16 spin-polarized electrons on Haldane's sphere at 2l = 28 with Coulomb repulsion in the n = 1 level

N = 16 spin-polarized electrons share the 29 orbitals of one Landau level on a sphere, a finite shell with l = 14. That is one flux quantum below the value 2l = 2 N − 3 of the Moore–Read ν = 1/2 state. With n_m the number of pairs of angular momentum 2l − m (m odd), and Haldane's pseudopotentials V_m as coefficients,
H = 0.4569 n₁ + 0.3561 n₃ + 0.267 n₅ + 0.2269 n₇ + 0.2029 n₉ + 0.1867 n₁₁ + 0.1752 n₁₃ + 0.1667 n₁₅ + 0.1603 n₁₇ + 0.1554 n₁₉ + 0.1518 n₂₁ + 0.1492 n₂₃ + 0.1475 n₂₅ + 0.1465 n₂₇.
These are the rounded values for 1/r (in units of e²/εℓ) in the n = 1 Landau level, with r the chord in magnetic lengths ℓ and radius √13. There is no neutralizing background. Bound the ground-state energy E.

Bounds are rounded outwards (lower ones down, upper ones up), and the certificate's constant down. Gaps come from the printed numbers, and the shares of the excess are rounded to sum to 100%.

The 14 numbers n_m ≥ 0 sum to 120. Spread evenly over the pair states they give 30.149, the mean energy of all 6.8×10⁷ states. The occupations 00111111110000000001111111100 of the L_z orbitals give E ≤ 29.258. An unrestricted determinant (0.4 s) gives E ≤ 29.206. Gaps to the best upper bound are given as shares of the 0.943 gained below that mean.

Minimizing ⟨H⟩ over mean n_m, under conditions that every state obeys, bounds E from below. The rank-k density multipole has the square G_k = 16 + 2 Σ R_k(m) n_m ≥ 0, where the 6j symbol in R_k(m) = 29(−1)^m{14 14 28−m; 14 14 k} makes it a polynomial in x = (28 − m)(29 − m)/420 − 1: R₁ = x, R₂ = (420 x² + x − 140)/279. The 13 holes form h_m = n_m − (3/29) w_m ≥ 0 pairs in a channel of w_m states, so n₁ ≥ 165/29, n₃ ≥ 153/29, n₅ ≥ 141/29 and so on.
With G₁ alone, the minimum 24.769 has n₇ = 720/41 and n₉ ≈ 102.44, where R₁ ≈ 0.100, −0.095 and G₁ = 0. Dually, with rounded multipliers, every V_m ≥ 0.2146 + 0.1229 R₁, and Σ R_k n_m ≥ −8, so E ≥ 120·0.2146 − 8·0.1229 ≥ 24.768.
With G₁ and G₂ alone, the minimum 27.114 has n₅ ≈ 55.59, n₇ ≈ 35.27 and n₂₇ ≈ 29.14, where R₂ ≈ −0.352, −0.486, 0.986 and G₁ = G₂ = 0. Dually, again with rounded multipliers, every V_m ≥ 0.2398 + 0.1509 R₁ + 0.0577 R₂, so E ≥ 120·0.2398 − 8·0.2086 ≥ 27.107.
With G₁, …, G₃ alone, the minimum 28.471 has n₁ ≈ 10.09, n₅ ≈ 57.69, n₁₅ ≈ 13.46 and n₁₇ = 38.76, where R₃ ≈ 0.094, −0.401, 0.399, 0.227 and G₁ = G₂ = G₃ = 0.
With G₁, …, G₄ alone, the minimum 28.589 has n₁ ≈ 11.95, n₅ ≈ 51.57, n₁₃ ≈ 13.57, n₁₅ ≈ 34.40 and n₂₇ ≈ 8.50, where R₄ ≈ −0.214, 0.031, −0.159, −0.378, 0.952 and G₁ = G₂ = G₃ = G₄ = 0.
Each row gives the bound, and the multipole that its minimum violates most, both from unrounded n_m.
conditions | E ≥ | gap | worst multipole | time
G_k, k ≤ 1 | 24.769 | 471% | G₂ = −101 | <1 ms
G_k, k ≤ 2 | 27.114 | 222% | G₃ = −96 | <1 ms
G_k, k ≤ 3 | 28.471 | 78% | G₇ = −36 | <1 ms
G_k, k ≤ 4 | 28.589 | 65% | G₇ = −47 | <1 ms
G_k, k ≤ 5 | 28.589 | 65% | G₇ = −47 | 1 ms
G_k, k ≤ 6 | 28.589 | 65% | G₇ = −47 | 1 ms
G_k, k ≤ 8 | 28.620 | 62% | G₉ = −27 | 2 ms
G_k, k ≤ 10 | 28.706 | 53% | G₁₅ = −9.8 | 3 ms
G_k, k ≤ 12 | 28.706 | 53% | G₁₅ = −9.8 | 4 ms
G_k, k ≤ 16 | 28.733 | 50% | G₂₆ = −4.8 | 7 ms
G_k, k ≤ 20 | 28.735 | 50% | all ≥ 0 | 10 ms
all G_k, holes | 28.748 | 49% | all ≥ 0 | 20 ms
Onsager's choice, subtracting the potential's own multipole expansion, gives 27.425 (gap 189%).

A rounded certificate for the full linear program subtracts
0.0935 G₁ + 0.0495 G₂ + 0.018 G₃ + 0.0035 G₇ + 0.0015 G₈ + 0.0008 G₉ + 0.0013 G₁₄ + 0.0018 G₁₅ + 0.002 G₁₆ + 0.0026 G₂₆ + 0.0088 h₃ + 0.0079 h₂₅ + 0.0148 h₂₇
from H, leaving the constant −2.735259 and pair energies ≥ 0.262294. So E ≥ 120·0.262294 − 2.735259 ≥ 28.740. The best trial state's excess of 0.466 over that sits, by unrounded values, in G₂ (24%), G₁ (17%), G₃ (15%), h₃ (13%), G₇ (6%) and G₂₆ (5%), with the other 20% in smaller terms. The unrounded certificate, which isn't printed, proves the stronger 28.748.

For cubic O, O†O + OO† has no three-body part, so it constrains the n_m too. Its positivity for O = a†a†a† (T1: 37 blocks up to 5×5, 40 ms) gives 28.851 (gap 38%). Adding O = a†a†a (T2: 41 blocks up to 14×14, 0.1 s) gives 28.953 (gap 27%). In all, 28.953 ≤ E ≤ 29.206, with the lower bound from the run with T2, whose own certificate isn't printed.

The mean n_m for m ≤ 19 at each optimum, and the structure factor from all the unrounded n_m (uncertified):
m | x | spread evenly | linear program | + T1, T2 | best trial
1 | 0.80 | 16.26 | 12.63 | 11.89 | 13.55
3 | 0.55 | 15.07 | 5.28 | 11.49 | 12.42
5 | 0.31 | 13.89 | 30.64 | 21.09 | 15.28
7 | 0.10 | 12.71 | 13.14 | 14.86 | 15.38
9 | −0.10 | 11.53 | 9.37 | 10.63 | 13.48
11 | −0.27 | 10.34 | 7.77 | 8.37 | 10.57
13 | −0.43 | 9.16 | 5.54 | 7.82 | 8.37
15 | −0.57 | 7.98 | 5.67 | 8.10 | 7.03
17 | −0.69 | 6.80 | 10.12 | 8.13 | 6.13
19 | −0.79 | 5.62 | 12.47 | 7.10 | 5.46
G_k/16 for k = 1, …, 12, linear program: 0, 0, 0, 0.46, 2.42, 0.15, 0, 0, 0, 1.53, 1.36, 1.03.
+ T1, T2: 0.00, 0.04, 0.12, 0.60, 1.46, 0.51, 0.34, 0.36, 0.58, 0.79, 0.84, 0.71.
Best trial: 0.05, 0.14, 0.24, 1.08, 0.61, 0.42, 0.47, 0.54, 0.57, 0.59, 0.61, 0.60.

Adding ⟨H⟩ ≤ 29.206 and extremizing each quantity proves that every ground state has 8.06 ≤ ⟨n₁⟩ ≤ 16.13, 7.92 ≤ ⟨n₃⟩ ≤ 23.95, 1.65 ≤ ⟨G₄⟩ ≤ 28.55 and G₁ ≤ 2.72. As L(L + 1) = 210 G₁, its angular momentum is L ≤ 23, out of a possible 104.